# A lower bound on the energy of every unrestricted Hartree–Fock determinant with a given spin projection: one C–O σ bond and one lone pair of the anion C[C-]1NO1

The anion C₂H₄NO⁻ (SMILES C[C-]1NO1, with its heavy atoms numbered from the left). Bond lengths in Å: C2–O 1.47. We keep 4 electrons in 3 localized RHF/6-31G orbitals, and freeze the other 28. Filled in the mean field: 1 = σ(C2–O), 2 = sp(C2). Empty: 3 = σ*(C2–O).

H = Σ h_pq E_pq + ½ Σ (pq|rs) (E_pq E_rs − δ_qr E_ps), where E_pq = a†_p↑ a_q↑ + a†_p↓ a_q↓. It is defined by these rounded integrals, in units of 5 millihartree, with h_pq = h_qp and (pq|rs) = (qp|rs) = (rs|pq). Any others are zero.
h11 = −385, h22 = −304, h33 = −251, h12 = −21, h13 = −13, h23 = −18
(11|11) = 146, (11|22) = 74, (11|33) = 119, (22|22) = 128, (22|33) = 98, (33|33) = 125
(12|12) = 3, (13|13) = 30, (23|23) = 10
(11|12) = 2, (11|13) = −22, (11|23) = 11, (22|12) = 2, (22|13) = 20, (22|23) = −1, (33|12) = 3, (33|13) = 3, (33|23) = 6
(12|13) = 3, (12|23) = 5, (13|23) = −1

Proved bounds are rounded outwards, and the gaps between them come from the printed numbers. Means, estimates and other approximate numbers below are rounded one at a time, so a list of them can miss its exact total in the last digit, and one that shows as zero may just be small.

Let E be the lowest energy of any single determinant with two up and two down electrons, whose orbitals are real combinations of these and may differ between the spins. A self-consistent field calculation finds only a stationary point. The aim is to prove how far below it the global minimum can be.

## The energy as a quadratic polynomial

A determinant is described by a density matrix γ for each spin, which is symmetric, has γ² = γ, and has the number of electrons as its trace. The mean-field determinant |220⟩ has the energy −814. If δ↑ and δ↓ are the changes in γ from it, and δ is their sum, the energy changes by exactly
Σ_σ tr F_σ δ_σ + ½ Σ (pq|rs) δ_pq δ_rs − ½ Σ_σ Σ (pr|qs) δ_σpq δ_σrs.
Its Fock matrix F_σpq = h_pq + Σ (pq|rs)(γ↑ + γ↓)_rs − Σ (pr|qs) γ_σrs is
for both spins: F11 = −94, F22 = −31, F33 = 143, F12 = −17
The exchange term makes this polynomial non-convex. But we may add Σ_σ tr Λ_σ (γ_σ² − γ_σ) for any symmetric matrices Λ, as that is zero for every determinant. It adds tr Λ δ² to the quadratic part. If that makes it positive definite, completing the square gives a lower bound. We settle for the first such bound that comes within 2 millihartree of our upper bound, if one does.

## The natural multipliers

To cancel the linear terms among the filled orbitals and among the empty ones, take Λ = γ (μ − F) γ + (1 − γ)(F − μ)(1 − γ), where μ is free because the trace of δ_σ is zero. That leaves only the elements of F between filled and empty orbitals, which vanish at a stationary point. Choose μ to make the quadratic part as positive as possible:
for both spins, μ = 80: Λ11 = 174, Λ22 = 111, Λ33 = 63, Λ12 = 17

Two kinds of change are most likely to make the quadratic part negative, because they move the two spins oppositely and so cost no Coulomb energy. Let Δ = F_aa − F_ii, averaged over the spins that move. Rotating a filled orbital i towards an empty one a, with δ↑_ia = −δ↓_ia = x, gives 2x² (Δ − (ii|aa) − (ia|ia)). Moving occupation, with δ↑_aa = −δ↑_ii = −δ↓_aa = δ↓_ii = x, gives 2x² (Δ − ½ (ii|ii) − ½ (aa|aa) + (ia|ia)).

| i → a | Δ | bracket for rotating | bracket for moving occupation |
| --- | --- | --- | --- |
| 1 → 3 | 237 | 88 | 131.5 |
| 2 → 3 | 174 | 66 | 57.5 |

An exact Cholesky factorization shows that the quadratic part is positive definite on traceless δ↑ and δ↓. Its lowest eigenvalue, for tr δ↑² + tr δ↓² = 1, is about 24. There is no linear term, so E ≥ −814.00.

## What correlation adds

Let E′ be the lowest energy of any state of 4 electrons.

H is small enough to diagonalize numerically, so we use the ground state and its energy to choose a short trial state, allowing up to six configurations and 20 determinants in all. For an upper bound, mix these configurations, where |220⟩ means a†_1↑ a†_1↓ a†_2↑ a†_2↓ acting on the vacuum, and so on:
φ1 = |220⟩
φ2 = |022⟩
φ3 = |202⟩
The determinant |220⟩ has the energy −2·385 − 2·304 + 146 + 128 + 4·74 − 2·3 = −814. By the Slater–Condon rules, the lower triangle of ⟨φi|H + 814|φj⟩ is
φ1: 0
φ2: 30, 329
φ3: 10, 3, 229
Take ψ′ = 20 φ1 − 2 φ2 − φ3. Then ⟨ψ′|H + 814|ψ′⟩ = −1243 and ⟨ψ′|ψ′⟩ = 405, so E′ ≤ −814 − 1243/405 ≤ −817.06.

So no such determinant comes within 3.06 of the true energy.

## Result

So it is proved that E = −814 exactly: the mean-field determinant is the global minimum.

# The same method for 5 electrons in 5 orbitals of BF⁻ at 1.45 Å

BF⁻, with its nuclei 1.45 Å apart along z. We keep 5 electrons in 5 localized ROHF/cc-pVDZ orbitals of the doublet, and freeze the other 10. Filled in the mean field: 1 = σ(B–F), 2 = py(F). Half filled: 3 = px(B). Empty: 4 = py(B), 5 = σ*(B–F).

H = Σ h_pq E_pq + ½ Σ (pq|rs) (E_pq E_rs − δ_qr E_ps), where E_pq = a†_p↑ a_q↑ + a†_p↓ a_q↓. It is defined by these rounded integrals, in units of 5 millihartree, with h_pq = h_qp and (pq|rs) = (qp|rs) = (rs|pq). Any others are zero.
h11 = −740, h22 = −591, h33 = −256, h44 = −281, h55 = −335, h15 = 96, h24 = 57
(11|11) = 196, (11|22) = 154, (11|33) = 72, (11|44) = 82, (11|55) = 120, (22|22) = 166, (22|33) = 61, (22|44) = 70, (22|55) = 97, (33|33) = 77, (33|44) = 76, (33|55) = 76, (44|44) = 96, (44|55) = 86, (55|55) = 101
(12|12) = 19, (13|13) = 1, (14|14) = 2, (15|15) = 26, (23|23) = 1, (24|24) = 9, (25|25) = 4, (34|34) = 4, (35|35) = 5, (45|45) = 6
(11|15) = −38, (11|24) = −18, (22|15) = −34, (22|24) = −26, (33|15) = 5, (33|24) = 3, (44|15) = 6, (44|24) = 5, (55|15) = −6, (55|24) = −3
(12|14) = −2, (12|25) = −5, (12|45) = 5, (13|35) = 1, (14|25) = 2, (14|45) = 2, (15|24) = 11, (23|34) = 1, (25|45) = 1

Let E be the lowest energy of any single determinant with three up and two down electrons, whose orbitals are real combinations of these and may differ between the spins.

## The energy as a quadratic polynomial

The mean-field determinant |22↑00⟩ has the energy −1714.
Its Fock matrix F_σpq = h_pq + Σ (pq|rs)(γ↑ + γ↓)_rs − Σ (pr|qs) γ_σrs is
for spin up: F11 = −184, F22 = −76, F33 = 8, F44 = 84, F55 = 140, F15 = −1, F24 = −1
for spin down: F11 = −183, F22 = −75, F33 = 85, F44 = 88, F55 = 145

## The natural multipliers

Choose μ to make the quadratic part as positive as possible:
for spin up, μ = 43: Λ11 = 227, Λ22 = 119, Λ33 = 35, Λ44 = 41, Λ55 = 97
for spin down, μ = −15: Λ11 = 168, Λ22 = 60, Λ33 = 100, Λ44 = 103, Λ55 = 160

When only one spin can move, either kind gives x² (Δ − (ii|aa) + (ia|ia)).

| i → a | Δ | bracket for rotating | bracket for moving occupation |
| --- | --- | --- | --- |
| 1 → 3, down only | 268 | 197 | 197 |
| 1 → 4 | 269.5 | 185.5 | 125.5 |
| 1 → 5 | 326 | 180 | 203.5 |
| 2 → 3, down only | 160 | 100 | 100 |
| 2 → 4 | 161.5 | 82.5 | 39.5 |
| 2 → 5 | 218 | 117 | 88.5 |
| 3 → 4, up only | 76 | 4 | 4 |
| 3 → 5, up only | 132 | 61 | 61 |

An exact Cholesky factorization shows that the quadratic part is positive definite on traceless δ↑ and δ↓. Its lowest eigenvalue, for tr δ↑² + tr δ↓² = 1, is about 1.4. Completing the square on the linear terms that remain puts the polynomial's minimum at most 0.05 below −1714, so E ≥ −1714.05.

Going downhill numerically from 40 random starts gets only about 0.015 below the mean field, so we keep the mean-field determinant.

## What correlation adds

Let E′ be the lowest energy of any state of 5 electrons.

H is small enough to diagonalize numerically, so we use the ground state and its energy to choose a short trial state, allowing up to six configurations and 20 determinants in all. For an upper bound, mix these configurations, where |2↑↓↑0⟩ means a†_1↑ a†_1↓ a†_2↑ a†_3↓ a†_4↑ acting on the vacuum, and so on:
φ1 = |22↑00⟩
φ2 = |02↑02⟩
φ3 = |↑↑↑↓↓⟩ − |↑↓↑↑↓⟩ − |↓↑↑↓↑⟩ + |↓↓↑↑↑⟩
φ4 = |20↑20⟩
φ5 = |2↑↑↓0⟩ + |2↑↓↑0⟩ − 2|2↓↑↑0⟩
The determinant |22↑00⟩ has the energy −2·740 − 2·591 − 256 + 196 + 166 + 4·154 + 2·72 + 2·61 − 2·19 − 1 − 1 = −1714. By the Slater–Condon rules, the lower triangle of ⟨φi|H + 1714|φj⟩ is
φ1: 0
φ2: 26, 521
φ3: 40, 34, 1676
φ4: 9, 0, 34, 323
φ5: 3, 0, −216, −93, 624
Take ψ′ = 100 φ1 − 5 φ2 − 2 φ3 − 3 φ4 − 2 φ5. Then ⟨ψ′|H + 1714|ψ′⟩ = −25224 and ⟨ψ′|ψ′⟩ = 10074, so E′ ≤ −1714 − 25224/10074 ≤ −1716.50.

So no such determinant comes within 2.45 of the true energy.

## Result

So −1714.05 ≤ E ≤ −1714.00 is proved for this Hamiltonian. No such determinant is more than 0.05 below the mean-field one.

# The same method for 5 electrons in 5 orbitals of BF⁻ at 2.25 Å

BF⁻, with its nuclei 2.25 Å apart along z. We keep 5 electrons in 5 localized ROHF/cc-pVDZ orbitals of the doublet, and freeze the other 10. Filled in the mean field: 1 = pz(F), 2 = py(F). Half filled: 3 = px(B). Empty: 4 = py(B), 5 = pz(B).

H = Σ h_pq E_pq + ½ Σ (pq|rs) (E_pq E_rs − δ_qr E_ps), where E_pq = a†_p↑ a_q↑ + a†_p↓ a_q↓. It is defined by these rounded integrals, in units of 5 millihartree, with h_pq = h_qp and (pq|rs) = (qp|rs) = (rs|pq). Any others are zero.
h11 = −529, h22 = −541, h33 = −195, h44 = −199, h55 = −248, h15 = −78, h24 = 32
(11|11) = 156, (11|22) = 147, (11|33) = 47, (11|44) = 49, (11|55) = 70, (22|22) = 170, (22|33) = 44, (22|44) = 46, (22|55) = 64, (33|33) = 85, (33|44) = 81, (33|55) = 79, (44|44) = 96, (44|55) = 84, (55|55) = 95
(12|12) = 8, (15|15) = 14, (24|24) = 2, (25|25) = 1, (34|34) = 5, (35|35) = 5, (45|45) = 5
(11|15) = 30, (11|24) = −11, (22|15) = 30, (22|24) = −14, (33|15) = −9, (33|24) = 3, (44|15) = −10, (44|24) = 4, (55|15) = −7, (55|24) = 1
(12|14) = −1, (12|25) = 2, (12|45) = −1, (13|35) = −1, (14|45) = −1, (15|24) = −4

Let E be the lowest energy of any single determinant with three up and two down electrons, whose orbitals are real combinations of these and may differ between the spins.

## The energy as a quadratic polynomial

The mean-field determinant |22↑00⟩ has the energy −1255.
Its Fock matrix F_σpq = h_pq + Σ (pq|rs)(γ↑ + γ↓)_rs − Σ (pr|qs) γ_σrs is
for spin up: F11 = −40, F22 = −41, F33 = −13, F44 = 65, F55 = 79, F15 = 2
for spin down: F11 = −40, F22 = −41, F33 = 72, F44 = 70, F55 = 84, F15 = 1

## The natural multipliers

Choose μ to make the quadratic part as positive as possible:
for spin up, μ = 33: Λ11 = 73, Λ22 = 74, Λ33 = 46, Λ44 = 32, Λ55 = 46
for spin down, μ = 36: Λ11 = 76, Λ22 = 77, Λ33 = 36, Λ44 = 34, Λ55 = 48

| i → a | Δ | bracket for rotating | bracket for moving occupation |
| --- | --- | --- | --- |
| 1 → 3, down only | 112 | 65 | 65 |
| 1 → 4 | 107.5 | 58.5 | −18.5 |
| 1 → 5 | 121.5 | 37.5 | 10 |
| 2 → 3, down only | 113 | 69 | 69 |
| 2 → 4 | 108.5 | 60.5 | −22.5 |
| 2 → 5 | 122.5 | 57.5 | −9 |
| 3 → 4, up only | 78 | 2 | 2 |
| 3 → 5, up only | 92 | 18 | 18 |

Here the quadratic part isn't positive. Its lowest eigenvalue, for tr δ↑² + tr δ↓² = 1, is about −18. For example, with the nonzero elements
δ↑12 = 1, δ↓12 = −1
it is −10. Either there is a lower determinant, or these multipliers are too weak to show that there isn't.

Going downhill numerically from 40 random starts finds nothing that is even a millihartree lower.

## Using the limits on the occupations

So far nothing says directly that each occupation lies between 0 and 1. The term (pp|pp) δ↑_pp δ↓_pp can then be negative even for a filled or an empty orbital, by taking one spin's occupation outside that range. But γ↑_pp γ↓_pp and (1 − γ↑_pp)(1 − γ↓_pp) are nonnegative, so we may subtract multiples of them, which cancels part of that term. Tuning for the most positive quadratic part, with a penalty on large multiples, and then rounding, subtract
37(1 − γ↑11)(1 − γ↓11) + 17(1 − γ↑22)(1 − γ↓22) + 17 γ↑44 γ↓44

With the same rule for Λ about this determinant, the best choice is μ = 35 for spin up and μ = 39 for spin down.

The quadratic part's lowest eigenvalue is then about −8.9, which isn't enough.

## Tuning all the multipliers

Large enough multipliers always make the quadratic part positive, but they leave a linear term, and completing the square then costs something. Tuning all the multipliers numerically for the best bound, with a safety margin so that the quadratic part stays positive when they are rounded, gives
for spin up: Λ11 = 79.9, Λ22 = 81.5, Λ33 = 37.7, Λ44 = 43.3, Λ55 = 54.7, Λ15 = 18.1
for spin down: Λ11 = 77.4, Λ22 = 79, Λ33 = 48.1, Λ44 = 52.9, Λ55 = 63.4, Λ15 = 25.1, Λ24 = −6.6
and, in place of any earlier ones, the nonnegative products to subtract are 18.3(1 − γ↑11)(1 − γ↓11) + 32.1(1 − γ↑22)(1 − γ↓22) + 1.1 γ↑44 γ↓44 + 2.4 γ↑55 γ↓55.

An exact Cholesky factorization shows that the quadratic part is positive definite on traceless δ↑ and δ↓. Its lowest eigenvalue, for tr δ↑² + tr δ↓² = 1, is about 0.29. Completing the square on the linear terms that remain puts the polynomial's minimum at most 1.77 below −1255, so E ≥ −1256.77.

That leaves room for a lower determinant, so we try 260 more random starts, but they do no better than the first 40.

## Result

So −1256.77 ≤ E ≤ −1255.00 is proved for this Hamiltonian. No such determinant is more than 1.77 below the mean-field one.

# The same method for 5 electrons in 5 orbitals of BF⁻ at 3.80 Å

BF⁻, with its nuclei 3.80 Å apart along z. We keep 5 electrons in 5 localized ROHF/cc-pVDZ orbitals of the doublet, and freeze the other 10. Filled in the mean field: 1 = pz(F), 2 = py(F). Half filled: 3 = px(B). Empty: 4 = py(B), 5 = pz(B).

H = Σ h_pq E_pq + ½ Σ (pq|rs) (E_pq E_rs − δ_qr E_ps), where E_pq = a†_p↑ a_q↑ + a†_p↓ a_q↓. It is defined by these rounded integrals, in units of 5 millihartree, with h_pq = h_qp and (pq|rs) = (qp|rs) = (rs|pq). Any others are zero.
h11 = −510, h22 = −515, h33 = −144, h44 = −144, h55 = −153, h15 = −32, h24 = 6
(11|11) = 167, (11|22) = 152, (11|33) = 28, (11|44) = 28, (11|55) = 32, (22|22) = 171, (22|33) = 27, (22|44) = 27, (22|55) = 30, (33|33) = 89, (33|44) = 83, (33|55) = 83, (44|44) = 96, (44|55) = 86, (55|55) = 96
(12|12) = 8, (15|15) = 2, (34|34) = 5, (35|35) = 5, (45|45) = 5
(11|15) = 13, (11|24) = −2, (22|15) = 12, (22|24) = −2, (33|15) = −4, (33|24) = 1, (44|15) = −4, (44|24) = 1, (55|15) = −4, (55|24) = 1
(12|25) = 1

Let E be the lowest energy of any single determinant with three up and two down electrons, whose orbitals are real combinations of these and may differ between the spins.

## The energy as a quadratic polynomial

The mean-field determinant |22↑00⟩ has the energy −1154.
Its Fock matrix F_σpq = h_pq + Σ (pq|rs)(γ↑ + γ↓)_rs − Σ (pr|qs) γ_σrs is
for spin up: F11 = −19, F22 = −21, F33 = −34, F44 = 44, F55 = 47, F24 = 1
for spin down: F11 = −19, F22 = −21, F33 = 55, F44 = 49, F55 = 52, F24 = 1

## The natural multipliers

Choose μ to make the quadratic part as positive as possible:
for spin up, μ = 30: Λ11 = 49, Λ22 = 51, Λ33 = 64, Λ44 = 14, Λ55 = 17
for spin down, μ = 38: Λ11 = 57, Λ22 = 59, Λ33 = 17, Λ44 = 11, Λ55 = 14

| i → a | Δ | bracket for rotating | bracket for moving occupation |
| --- | --- | --- | --- |
| 1 → 3, down only | 74 | 46 | 46 |
| 1 → 4 | 65.5 | 37.5 | −66 |
| 1 → 5 | 68.5 | 34.5 | −61 |
| 2 → 3, down only | 76 | 49 | 49 |
| 2 → 4 | 67.5 | 40.5 | −66 |
| 2 → 5 | 70.5 | 40.5 | −63 |
| 3 → 4, up only | 78 | 0 | 0 |
| 3 → 5, up only | 81 | 3 | 3 |

Here the quadratic part isn't positive. Its lowest eigenvalue, for tr δ↑² + tr δ↓² = 1, is about −36. For example, with the nonzero elements
δ↑11 = −1, δ↑22 = −1, δ↑33 = −1, δ↑44 = −1, δ↑55 = 4, δ↓11 = 1, δ↓22 = 1, δ↓33 = 1, δ↓44 = 1, δ↓55 = −4
it is −1171. Either there is a lower determinant, or these multipliers are too weak to show that there isn't.

Going downhill numerically from 40 random starts finds nothing that is even a millihartree lower.

## Using the limits on the occupations

Tuning for the most positive quadratic part, with a penalty on large multiples, and then rounding, subtract
24(1 − γ↑11)(1 − γ↓11) + 22(1 − γ↑22)(1 − γ↓22) + 6 γ↑44 γ↓44

With the same rule for Λ about this determinant, the best choice is μ = 30 for spin up and μ = 34 for spin down.

The quadratic part's lowest eigenvalue is then about −30, which isn't enough.

## Tuning all the multipliers

Tuning all the multipliers numerically for the best bound, with a safety margin so that the quadratic part stays positive when they are rounded, gives
for spin up: Λ11 = 79.7, Λ22 = 82.4, Λ33 = 40.4, Λ44 = 43.1, Λ55 = 44.3, Λ15 = 2.7, Λ24 = −0.2
for spin down: Λ11 = 79.2, Λ22 = 82.3, Λ33 = 47.1, Λ44 = 51.9, Λ55 = 50.4, Λ15 = 4.7
and, in place of any earlier ones, the nonnegative products to subtract are 27.8(1 − γ↑11)(1 − γ↓11) + 24.7(1 − γ↑22)(1 − γ↓22) + 0.7 γ↑44 γ↓44.

An exact Cholesky factorization shows that the quadratic part is positive definite on traceless δ↑ and δ↓. Its lowest eigenvalue, for tr δ↑² + tr δ↓² = 1, is about 0.29. Completing the square on the linear terms that remain puts the polynomial's minimum at most 11.02 below −1154, so E ≥ −1165.02.

That leaves room for a lower determinant, so we try 260 more random starts, but they do no better than the first 40.

## Result

So −1165.02 ≤ E ≤ −1154.00 is proved for this Hamiltonian. No such determinant is more than 11.02 below the mean-field one.